Temple and Lehmann bounds for a charge with two screening lengths in the s wave

In the continuum in three dimensions, H = −½∇² + V(r) in atomic units, with V(r) = −(30e^(−r) + 10e^(−10r))/r. Bound the lowest level E with ℓ = 0, using N-term polynomials in r times r e^(−40r) or in r² times r e^(−400r²) as reduced radial functions. Errors are relative to the binding energy.

Bounds are rounded outwards (lower ones down, upper ones up). Errors and the gap come from the printed numbers; errors marked "under" are worst cases, rounded up.

Temple's bound, E ≥ ⟨H⟩ − σ²/(ρ − ⟨H⟩) with σ² = ⟨H²⟩ − ⟨H⟩², follows from (H − E)(H − ρ) ≥ 0. It needs a ρ above ⟨H⟩ and no higher than the rest of this sector's spectrum. Interval arithmetic shows V ≥ −40/r. That Coulomb potential, a constant plus ½[−b/r] with b = 80, adds ½[−b²/(2n + 2)²] to that constant for n nodes. It therefore has its second level at ½[−(80/4)²] ≈ −200.0, so take ρ = −200. For reference, node counting gives −686.683625 < E < −686.683624. The tables give the N-term Ritz upper bound, that state's variance and Temple bound, and Lehmann's lower bound. Brackets give errors from the middle of the node count's interval.

For u = r e^(−40r), Hu/u = 40/r − 800 − 30e^(−r)/r − 10e^(−10r)/r. ⟨1/r⟩ = 40, ⟨e^(−r)/r⟩ = 256000/6561 ≈ 39.0184423 and ⟨e^(−10r)/r⟩ = 2560/81 ≈ 31.6049383, so ⟨H⟩ ≈ −686.602652. The square is 1600/r² − 64000/r + 640000 − 2400e^(−r)/r² + 48000e^(−r)/r + 900e^(−2r)/r² − 800e^(−10r)/r² + 16000e^(−10r)/r + 600e^(−11r)/r² + 100e^(−20r)/r², so ⟨H²⟩ ≈ 5120000.000 − 2560000.000 + 640000.000 − 7585185.185 + 1872885.231 + 2809756.098 − 2275555.556 + 505679.012 + 1687912.088 + 256000.000 ≈ 471491.688 and σ² ≈ 68.486. Temple subtracts 68.486/486.60 ≈ 0.1407.
With u normalized and ru added, the matrices of 1, H and H² are S ≈ [[1, 0.0375], [0.0375, 0.001875]], H ≈ [[−686.603, −25.9259], [−25.9259, −0.804575]] and G ≈ [[471492, 17722.1], [17722.1, 1806.99]]. From the unrounded entries, Ritz's equation is λ² + 314.69915λ − 255417.73 ≈ 0. Lehmann's bound, the best Temple bound in the span, is the root below ρ of det(G − ρH − λ(H − ρS)), here λ² − 3698.0740λ − 3011139.7 ≈ 0.
N | Ritz | its σ² | its Temple bound | Lehmann
1 | −686.6026 (0.012%) | 68.5 | −686.744 (0.0088%) | −686.744 (0.0088%)
2 | −686.666 (0.0026%) | 129 | −686.94 (0.037%) | −686.723 (0.0057%)
3 | −686.683540 (0.000012%) | 1.18 | −686.6860 (0.00035%) | −686.68392 (0.000043%)
4 | −686.6836220 (under 5×10⁻⁷%) | 0.0466 | −686.683718 (0.000014%) | −686.683635 (1.5×10⁻⁶%)
At N = 4, the Ritz state's innermost 1% of probability carries 84% of σ², and its outermost 1% carries 2%.

For u = r e^(−400r²), Hu/u = 1200 − 320000r² − 30e^(−r)/r − 10e^(−10r)/r. ⟨r²⟩ = 3/1600 = 0.001875, ⟨e^(−r)/r⟩ ≈ 30.93502 and ⟨e^(−10r)/r⟩ ≈ 23.63474, so ⟨H⟩ ≈ −564.398. The square is 1440000 − 768000000r² + 102400000000r⁴ − 72000e^(−r)/r + 19200000r e^(−r) + 900e^(−2r)/r² − 24000e^(−10r)/r + 6400000r e^(−10r) + 600e^(−11r)/r² + 100e^(−20r)/r², so ⟨H²⟩ ≈ 1440000.0 − 1440000.0 + 600000.0 − 2227321.5 + 730908.2 + 1384305.5 − 567233.8 + 161864.0 + 780962.4 + 111878.0 ≈ 975363 and σ² ≈ 656800. Temple subtracts 656800/364.4 ≈ 1802.
Adding r²u gives S ≈ [[1, 0.001875], [0.001875, 5.85938×10⁻⁶]], H ≈ [[−564.398, −1.01996], [−1.01996, −0.000806078]] and G ≈ [[975363, 976.58], [976.58, 3.08861]]. From the unrounded entries, Ritz's equation is λ² + 122.991λ − 249755 ≈ 0. Lehmann's is λ² + 446.653λ − 3510030 ≈ 0.
N | Ritz | its σ² | its Temple bound | Lehmann
1 | −564.39 (18%) | 656800 | −2367 (245%) | −2367 (245%)
2 | −565 (18%) | 684000 | −2439 (255%) | −2111 (207%)
3 | −627.2 (8.7%) | 673600 | −2204 (221%) | −1634 (138%)
4 | −632 (8.0%) | 712000 | −2281 (232%) | −1578 (130%)
6 | −652.2 (5.0%) | 725600 | −2257 (229%) | −1405 (105%)
8 | −661.9 (3.6%) | 723000 | −2228 (224%) | −1319 (92%)
At N = 8 (1.8 s), the Ritz state's innermost 1% of probability carries 81% of σ², and its outermost 1% carries 1%.

With ρ = −200, the tables give at best −686.683635 ≤ E ≤ −686.6836220, a gap of 1.9×10⁻⁶%.